Testing six moments of three qubits

X, Y, Z are Pauli matrices. Does any state have these means?
  (a) ⟨X₁⟩ = 0, ⟨X₂⟩ = 0.1, ⟨X₁X₂⟩ = 0.8, ⟨Y₁Y₂⟩ = 0.3, ⟨Y₁Y₃⟩ = 0.2, ⟨Z₁Z₂⟩ = −0.8
  (b) ⟨X₁⟩ = −0.1, ⟨X₂⟩ = −0.1, ⟨X₁X₂⟩ = 0.1, ⟨Y₁Y₂⟩ = −0.6, ⟨Y₁Y₃⟩ = −1, ⟨Z₁Z₂⟩ = −0.3
  (c) ⟨X₁⟩ = 0.5, ⟨X₂⟩ = 0.7, ⟨X₁X₂⟩ = 0.8, ⟨Y₁Y₂⟩ = 0.5, ⟨Y₁Y₃⟩ = 0.5, ⟨Z₁Z₂⟩ = −0.7
  (d) ⟨X₁⟩ = 0, ⟨X₂⟩ = 0.8, ⟨X₁X₂⟩ = 0, ⟨Y₁Y₂⟩ = −0.5, ⟨Y₁Y₃⟩ = 0.8, ⟨Z₁Z₂⟩ = 0.4

(a) For A = x₁ + x₂·X₁ + x₃·X₂ + x₄·iY₁Z₂ + x₅·iZ₁Y₃ with real x, every state has ⟨A†A⟩ = xᵀMx ≥ 0. Here Mᵢⱼ is the real part of ⟨Oᵢ†Oⱼ⟩, for the operators O in A:
  M₁₁ = 1; M₁₂ = ⟨X₁⟩; M₁₃ = ⟨X₂⟩; M₁₄ = 0; M₁₅ = 0
  M₂₂ = 1; M₂₃ = ⟨X₁X₂⟩; M₂₄ = −⟨Z₁Z₂⟩; M₂₅ = ⟨Y₁Y₃⟩
  M₃₃ = 1; M₃₄ = ⟨Y₁Y₂⟩; M₃₅ = 0
  M₄₄ = 1; M₄₅ = 0
  M₅₅ = 1
With the given numbers, M = [[1, 0, 0.1, 0, 0], [0, 1, 0.8, 0.8, 0.2], [0.1, 0.8, 1, 0.3, 0], [0, 0.8, 0.3, 1, 0], [0, 0.2, 0, 0, 1]]. No principal 2 × 2 minor is negative. Completing squares,
  10xᵀMx = (2/5)(x₂ + 5x₅)² + (1/10)(10x₁ + x₃)² + (4/15)(6x₂ + 5x₃ + 5x₄)² + (1/30)(−11x₃ + 10x₄)² − (4/5)x₃².

The squared forms are independent, so a negative coefficient makes xᵀMx negative for some x, and no state has these means. For example, A = 5X₁ − 3X₂ − 3iY₁Z₂ − iZ₁Y₃ demands 44 − 30⟨X₁X₂⟩ + 30⟨Z₁Z₂⟩ − 10⟨Y₁Y₃⟩ + 18⟨Y₁Y₂⟩ ≥ 0, but 44 − 30·0.8 + 30·(−0.8) − 10·0.2 + 18·0.3 = −0.6.

(b) With the given numbers, M = [[1, −0.1, −0.1, 0, 0], [−0.1, 1, 0.1, 0.3, −1], [−0.1, 0.1, 1, −0.6, 0], [0, 0.3, −0.6, 1, 0], [0, −1, 0, 0, 1]]. Completing squares,
  10xᵀMx = 10(−x₂ + x₅)² + (1/10)(10x₁ − x₂ − x₃)² + (1/10)(3x₂ − 6x₃ + 10x₄)² + (9/70)(3x₂ + 7x₃)² − (151/70)x₂².

No state has these means: A = 2X₁ − X₂ − iY₁Z₂ + 2iZ₁Y₃ demands 10 − 4⟨X₁X₂⟩ + 4⟨Z₁Z₂⟩ + 8⟨Y₁Y₃⟩ + 2⟨Y₁Y₂⟩ ≥ 0, but 10 − 4·0.1 + 4·(−0.3) + 8·(−1) + 2·(−0.6) = −0.8.

(c) With the given numbers, M = [[1, 0.5, 0.7, 0, 0], [0.5, 1, 0.8, 0.7, 0.5], [0.7, 0.8, 1, 0.5, 0], [0, 0.7, 0.5, 1, 0], [0, 0.5, 0, 0, 1]]. Completing squares,
  10xᵀMx = (5/2)(x₂ + 2x₅)² + (1/10)(10x₁ + 5x₂ + 7x₃)² + (1/20)(10x₂ + 9x₃ + 14x₄)² + (1/20)(−13x₃ + 2x₄)² − (37/5)x₃².

No state has these means: A = 1 − 4X₁ + X₂ + 2iY₁Z₂ + 2iZ₁Y₃ demands 26 − 8⟨X₁⟩ + 2⟨X₂⟩ − 8⟨X₁X₂⟩ + 16⟨Z₁Z₂⟩ − 16⟨Y₁Y₃⟩ + 4⟨Y₁Y₂⟩ ≥ 0, but 26 − 8·0.5 + 2·0.7 − 8·0.8 + 16·(−0.7) − 16·0.5 + 4·0.5 = −0.2.

(d) With the given numbers, M = [[1, 0, 0.8, 0, 0], [0, 1, 0, −0.4, 0.8], [0.8, 0, 1, −0.5, 0], [0, −0.4, −0.5, 1, 0], [0, 0.8, 0, 0, 1]]. Completing squares,
  10xᵀMx = (2/5)(5x₁ + 4x₃)² + (2/5)(4x₂ + 5x₅)² + (2/45)(9x₂ − 10x₄)² + (1/18)(−9x₃ + 10x₄)² − (9/10)x₃².

No state has these means: A = 2 − 2X₁ − 3X₂ − 2iY₁Z₂ + 2iZ₁Y₃ demands 25 − 8⟨X₁⟩ − 12⟨X₂⟩ + 12⟨X₁X₂⟩ − 8⟨Z₁Z₂⟩ − 8⟨Y₁Y₃⟩ + 12⟨Y₁Y₂⟩ ≥ 0, but 25 − 12·0.8 − 8·0.4 − 8·0.8 + 12·(−0.5) = −0.2.